The Jordan–Wigner solution of an XY model with three-spin terms on an open chain of four sites

Each site has a spin ½ with Pauli matrices X, Y, Z, and a string is a product of these. Enclose the lowest eigenvalue E₀ of
  (a) H = 2X₁X₂ + 2X₂X₃ + 2X₃X₄ − Y₁Y₂ − Y₂Y₃ − Y₃Y₄ + X₁Z₂X₃ + X₂Z₃X₄
  (b) H = −X₁X₂ − X₂X₃ − X₃X₄ − 2Y₁Y₂ + 2Y₂Y₃ − 2Y₃Y₄ + X₁Z₂X₃ + X₂Z₃X₄
  (c) H = −3X₁X₂ − X₂X₃ − X₃X₄ + Y₁Y₂ − 3Y₂Y₃ − 3Y₃Y₄ + 2X₁Z₂X₃ − X₂Z₃X₄

Bounds, including intermediate ones, are rounded outwards (lower ones down, upper ones up). Percentages come from the rounded numbers as printed.

(a) Let aⱼ = Z₁⋯Zⱼ₋₁Xⱼ and bⱼ = Z₁⋯Zⱼ₋₁Yⱼ, which all anticommute and square to 1. Then X₁X₂ = ia₂b₁, X₂X₃ = ia₃b₂, X₃X₄ = ia₄b₃, Y₁Y₂ = ia₁b₂, Y₂Y₃ = ia₂b₃, Y₃Y₄ = ia₃b₄, X₁Z₂X₃ = ia₃b₁, X₂Z₃X₄ = ia₄b₂. So H = Σ Mⱼₖ iaⱼbₖ. Rotating the a's and the b's separately makes M diagonal, so the levels are Σ ±ε over its singular values ε.

Here M = [[0, −1, 0, 0], [2, 0, −1, 0], [1, 2, 0, −1], [0, 1, 2, 0]] and MMᵀ = [[1, 0, −2, −1], [0, 5, 2, −2], [−2, 2, 6, 2], [−1, −2, 2, 5]], with characteristic polynomial x⁴ − 17x³ + 84x² − 100x + 16. Its roots x = ε² give
  0.43 < ε < 0.44, where it goes from about 0.28 to −0.33
  1.2 < ε < 1.21, where it goes from about −0.28 to 0.89
  2.65 < ε < 2.66, where it goes from about 0.86 to −1.7
  2.88 < ε < 2.89, where it goes from about −2.2 to 2.0
The lowest level is at least −0.44 − 1.21 − 2.66 − 2.89 = −7.2 and at most −7.160.

So −7.200 ≤ E₀ ≤ −7.160, and the gap 2ε to the next level is at least 0.86. The term-by-term bound, −11, is 53% deeper than this lower bound.

(b) Here M = [[0, −2, 0, 0], [−1, 0, 2, 0], [1, −1, 0, −2], [0, 1, −1, 0]] and MMᵀ = [[4, 0, 2, −2], [0, 5, −1, −2], [2, −1, 6, −1], [−2, −2, −1, 2]], with characteristic polynomial x⁴ − 17x³ + 90x² − 145x + 16. Its roots x = ε² give
  0.34 < ε < 0.35, where it goes from about 0.41 to −0.44
  1.64 < ε < 1.65, where it goes from about −1.4 to 0.21
  2.5 < ε < 2.51, where it goes from about 0.86 to −0.91
  2.8 < ε < 2.81, where it goes from about −3.0 to 0.49
The lowest level is at least −0.35 − 1.65 − 2.51 − 2.81 = −7.32 and at most −7.280.

So −7.320 ≤ E₀ ≤ −7.280, and the gap 2ε to the next level is at least 0.68. The term-by-term bound, −11, is 50% deeper than this lower bound.

(c) Here M = [[0, 1, 0, 0], [−3, 0, −3, 0], [2, −1, 0, −3], [0, −1, −1, 0]] and MMᵀ = [[1, 0, −1, −1], [0, 18, −6, 3], [−1, −6, 14, 1], [−1, 3, 1, 2]], with characteristic polynomial x⁴ − 35x³ + 302x² − 472x + 81. Its roots x = ε² give
  0.44 < ε < 0.45, where it goes from about 0.69 to −2.5
  1.32 < ε < 1.33, where it goes from about −0.48 to 7.1
  3.24 < ε < 3.25, where it goes from about 61 to −9.1
  4.74 < ε < 4.75, where it goes from about −212 to 315
The lowest level is at least −0.45 − 1.33 − 3.25 − 4.75 = −9.78 and at most −9.740.

So −9.780 ≤ E₀ ≤ −9.740, and the gap 2ε to the next level is at least 0.88. The term-by-term bound, −15, is 53% deeper than this lower bound.